24 strictly correlated electrons in a dome-shaped dot with a Gaussian core

In the continuous plane, 24 electrons have a density ρ that is the sum of a part ∝ exp(−r²), holding 8, and a part ∝ (1 − r²/16) for r < 4, holding 16. Pairs at distance d repel with w = 1/d. V is the least mean repulsion of any plan, a joint distribution of the 24 positions with density ρ.

Bounds on V are rounded outwards (lower ones down, upper ones up), and percentages come from the printed numbers unless stated otherwise.

A first bound uses only ∫r²ρ = 8·1 + 16·(16/3) = 280/3. As Σ_{i<j} d² = 24Σ|r_i|² − |Σr_i|², the mean d² of the 276 pairs is at most (2/23)·(280/3) ≈ 8.12, and since w is falling and convex in d², V is at least 276 times w at that d²: V ≥ 96.

Upper bounds. The mean number N(r) within r is 1, 2, … at r = 0.323, 0.467, 0.585, 0.693, 0.796, 0.898, 1.00, 1.11, 1.22, 1.33, 1.46, 1.59, 1.73, 1.87, 2.02, 2.18, 2.33, 2.49, 2.66, 2.83, 3.01, 3.22, 3.46. Cut ρ into 2400 thin annuli of equal weight, deal them into 100 equally likely configurations, optimize each one's angles and rotate it at random. Placing electrons at N(r) = t, 1 + t, 2 + t, … for 0 < t < 1 gives V ≤ 143.109, the zigzag t, 2 − t, 2 + t, 4 − t, 4 + t, … gives 142.943, and annealing the deal gives 142.832 (17 s).

Lower bounds. Suppose w ≥ g = u(r) + u(r′) + Σ_{l≤L} K_l(r, r′) cos lθ at all radii and mutual angles θ, where each kernel K_l is positive semidefinite. Summed over all pairs and self-pairs, its term is a sum of squared multipole moments, which average at least those of ρ (zero for l > 0). So V ≥ 23∫ρu + ½∬ρρK₀ − ½Σ∫ρK_l(r, r). A semidefinite program finds g in 22 radial splines, and interval arithmetic checks it everywhere, lowering it slightly where needed. Gaps to the best plan are relative to its repulsion:
L | unknowns | V ≥ | gap | time | g at r = r′ = 1.6
0 | 253 | 98.443 | 31% | 6 s | 0.312
1 | 506 | 125.369 | 12% | 7 s | 0.441 + 0.193 cos θ
2 | 759 | 135.361 | 5.2% | 9 s | 0.517 + 0.304 cos θ + 0.099 cos 2θ
3 | 1012 | 139.633 | 2.2% | 10 s | 0.567 + 0.378 cos θ + 0.158 cos 2θ + 0.055 cos 3θ
4 | 1265 | 141.497 | 0.93% | 12 s | 0.600 + 0.428 cos θ + 0.198 cos 2θ + 0.086 cos 3θ + 0.029 cos 4θ
6 | 1771 | 142.606 | 0.16% | 19 s | 0.638 + 0.491 cos θ + 0.250 cos 2θ + 0.128 cos 3θ + 0.061 cos 4θ + 0.024 cos 5θ + 0.007 cos 6θ
8 | 2277 | 142.711 | 0.085% | 25 s | 0.648 + 0.508 cos θ + 0.265 cos 2θ + 0.141 cos 3θ + 0.071 cos 4θ + 0.033 cos 5θ + 0.013 cos 6θ + 0.004 cos 7θ + 0.001 cos 8θ
12 | 3289 | 142.717 | 0.081% | 39 s | 0.648 + 0.509 cos θ + 0.266 cos 2θ + 0.141 cos 3θ + 0.071 cos 4θ + 0.033 cos 5θ + 0.013 cos 6θ + 0.004 cos 7θ + 0.001 cos 8θ
Terms of g under 0.0005 in size are left out.

So 142.717 ≤ V ≤ 142.832. What follows is uncertified. In the best plan, multipole fluctuations account for 2% of the unrounded gap (l = 0), 6% (l = 1), 5% (l = 2), 4% (l = 3), 3% (l = 4) and 3% (l = 5). The rest is any other l, w − g on the plan's pairs, and discretization.

The bound's derivative approximates the Kantorovich potential v = δV/δρ; a trap −v would balance the repulsion. The last three columns are averages over the best plan, for an electron at r and for the count within r:
r | N(r) | ρ | v − v(3.8) | r² × outward force | distance to nearest neighbour | count's variance
0.14 | 0.19 | 3.1 | 13.2 | 0.03 | 0.59 | 0.2
0.25 | 0.61 | 3.0 | 13.0 | 0.17 | 0.60 | 0.2
0.6 | 3.13 | 2.4 | 11.6 | 1.84 | 0.61 | 0.2
0.86 | 5.63 | 1.8 | 10.2 | 4.17 | 0.67 | 0.6
1.1 | 7.94 | 1.3 | 8.85 | 6.59 | 0.74 | 0.4
1.4 | 10.55 | 0.92 | 7.28 | 9.62 | 0.85 | 0.3
1.8 | 13.51 | 0.61 | 5.50 | 13.16 | 1.0 | 0.3
2.1 | 15.51 | 0.49 | 4.35 | 15.81 | 1.2 | 0.8
2.5 | 18.04 | 0.39 | 3.02 | 19.17 | 1.4 | 0.9
3 | 20.94 | 0.28 | 1.64 | 21.93 | 1.6 | 0.4
3.6 | 23.42 | 0.12 | 0.360 | 23.76 | 1.8 | 0.2
3.8 | 23.85 | 0.062 | 0 | 24.16 | 1.9 | 0.1

How closely the rounded series for g follow w at r = r′ = 1.6 (rounded and not yet lowered, they can slightly exceed it):
θ | w | L = 1 | L = 2 | L = 4 | L = 12
15° | 2.394 | 0.627 | 0.896 | 1.260 | 1.512
30° | 1.207 | 0.608 | 0.830 | 1.055 | 1.141
45° | 0.817 | 0.577 | 0.732 | 0.813 | 0.818
60° | 0.625 | 0.538 | 0.620 | 0.615 | 0.624
75° | 0.513 | 0.491 | 0.510 | 0.493 | 0.513
90° | 0.442 | 0.441 | 0.418 | 0.431 | 0.441
105° | 0.394 | 0.391 | 0.353 | 0.393 | 0.393
120° | 0.361 | 0.345 | 0.316 | 0.359 | 0.360
150° | 0.324 | 0.274 | 0.303 | 0.314 | 0.323
180° | 0.312 | 0.248 | 0.312 | 0.313 | 0.312

Each program's dual is a relaxed pair distribution. In any plan 24 + 2⟨Σ_{i<j} cos lθ⟩ is a mean square, but these distributions need to keep it nonnegative only for l ≤ L:
l | L = 1 | L = 2 | L = 4 | L = 12 | plan
1 | 0.2 | 0.1 | 0.2 | 0.1 | 0.2
2 | −518 | 1.2 | 0.5 | 1.2 | 1.0
3 | 92 | −495 | 2.6 | 0.9 | 0.9
4 | 546 | 115 | 4 | 4 | 4
5 | −85 | 63 | −406 | 9 | 6
6 | −465 | 488 | 144 | 2.6 | 4